⁵²Fe in Elliott's model with spin–orbit coupling and pairing: Casimir bounds

⁵²Fe is modelled as six protons and six neutrons in the pf shell, a finite basis of ten oscillator orbitals, outside ⁴⁰Ca. In MeV,
H = −0.02 Q·Q − 2 Σl·s − 0.4 P,
where Q = Σ √(16π/5) r²Y₂ is Elliott's quadrupole operator within the shell (oscillator length 1), Σl·s is the spin–orbit coupling, and P is isovector pairing, which has the eigenvalue 10 on one fully coherent L = S = 0 pair. Bound the ground-state energy E.

Bounds are rounded outwards (lower ones down, upper ones up). Gaps come from the printed numbers.

E is at least the sum of the terms' separate minima, which group theory bounds. Q·Q = 4C − 3L(L + 1) ≤ 4C, with the SU(3) Casimir C = λ² + μ² + λμ + 3λ + 3μ. The orbital symmetry is a Young diagram of 12 boxes, with at most four columns (for the four spin–isospin states). Its greatest C comes from giving its rows to orbitals (n_z, n_x, n_y) in an extreme order, with λ = Σ(n_z − n_x) and μ = Σ(n_x − n_y). For [4 4 4],
4·(3,0,0) + 4·(2,1,0) + 4·(2,0,1) = (28, 4, 4), so (λ, μ) = (24, 0) and C = 648.
Another order gives 4·(3,0,0) + 4·(2,1,0) + 4·(1,2,0) = (24, 12, 0), so (λ, μ) = (12, 12) and C = 504.
The best eight of the 32 diagrams are:
diagram | quanta | (λ, μ) | C | −0.08 C
[4 4 4] | (28, 4, 4) | (24, 0) | 648 | −51.84
[4 4 3 1] | 4·(3,0,0) + 4·(2,1,0) + 3·(2,0,1) + (1,2,0) = (27, 6, 3) | (21, 3) | 585 | −46.8
[4 4 2 2] | 4·(3,0,0) + 4·(2,1,0) + 2·(2,0,1) + 2·(1,2,0) = (26, 8, 2) | (18, 6) | 540 | −43.2
[4 4 2 1 1] | 4·(3,0,0) + 4·(2,1,0) + 2·(2,0,1) + (1,2,0) + (1,1,1) = (26, 7, 3) | (19, 4) | 522 | −41.76
[4 3 3 2] | 4·(3,0,0) + 3·(2,1,0) + 3·(2,0,1) + 2·(1,2,0) = (26, 7, 3) | (19, 4) | 522 | −41.76
[4 3 3 1 1] | 4·(3,0,0) + 3·(2,1,0) + 3·(2,0,1) + (1,2,0) + (1,1,1) = (26, 6, 4) | (20, 2) | 510 | −40.8
[4 3 2 2 1] | 4·(3,0,0) + 3·(2,1,0) + 2·(2,0,1) + 2·(1,2,0) + (1,1,1) = (25, 8, 3) | (17, 5) | 465 | −37.2
[4 4 1 1 1 1] | 4·(3,0,0) + 4·(2,1,0) + (2,0,1) + (1,2,0) + (1,1,1) + (1,0,2) = (25, 7, 4) | (18, 3) | 450 | −36

Next, l·s is 3/2 in f7/2, 1/2 in p3/2, −1 in p1/2 and −2 in f5/2. Filling in that order with protons and with neutrons, Σl·s ≤ 2·[6·(3/2)] = 18. The SO(5) quasi-spin Casimir gives P = (12 − v)(34 − v)/8 + [t(t + 1) − T(T + 1)]/2, when v nucleons of isospin t are unpaired. For T ≥ 0, its greatest values are 51 at (v, t, T) = (0, 0, 0), 48 at (0, 0, 2), 41 at (0, 0, 4), 41 at (2, 1, 0) and 40 at (2, 1, 1). Together, E ≥ −51.84 − 2·18 − 0.4·51 = −108.24 MeV.

The density-matrix conditions DQG (⟨O†O⟩ ≥ 0 for O quadratic in the nucleon operators) and T1, T2 (⟨O†O + OO†⟩ ≥ 0 for cubic O) treat the terms together. The caps Q·Q ≤ 2592, Σl·s ≤ 18 and P ≤ 51 can be added to them. Gaps to the best upper bound are shares of the quadrupole energy's cap, 51.84 MeV, and the relaxations' means are uncertified.
method | bound | gap | ⟨Q·Q⟩ | ⟨Σl·s⟩ | ⟨P⟩ | time
separate minima | ≥ −108.24 | 93% | – | – | – | –
DQG | ≥ −88.09 | 54% | 2878.66 | 6.20 | 45.26 | 0.3 s
DQG, caps | ≥ −87.14 | 52% | 2592.00 | 8.89 | 43.80 | 0.2 s
DQG, T1, T2 | ≥ −71.37 | 22% | 2053.56 | 9.41 | 28.66 | 27 s
DQG, T1, T2, caps | ≥ −71.37 | 22% | 2053.56 | 9.41 | 28.66 | 31 s
Hartree–Fock | ≤ −59.95 | – | 2101.76 | 7.16 | 9.00 | 0.3 s

The DQG optimum exceeds Q·Q's cap by 286.66. Adding one cap alone raises its bound to −87.14 for Q·Q, and the others change nothing to these digits. With T1 and T2, the caps add nothing to these digits. In the best trial state, the terms fall short of their caps by 0.02·(2592 − 2101.76) ≈ 9.80 MeV (Q·Q), 2·(18 − 7.16) ≈ 21.68 MeV (Σl·s) and 0.4·(51 − 9.00) ≈ 16.80 MeV (P). In all, −71.37 ≤ E ≤ −59.95 MeV, with the lower bound from the row for DQG, T1 and T2, whose own certificate isn't printed.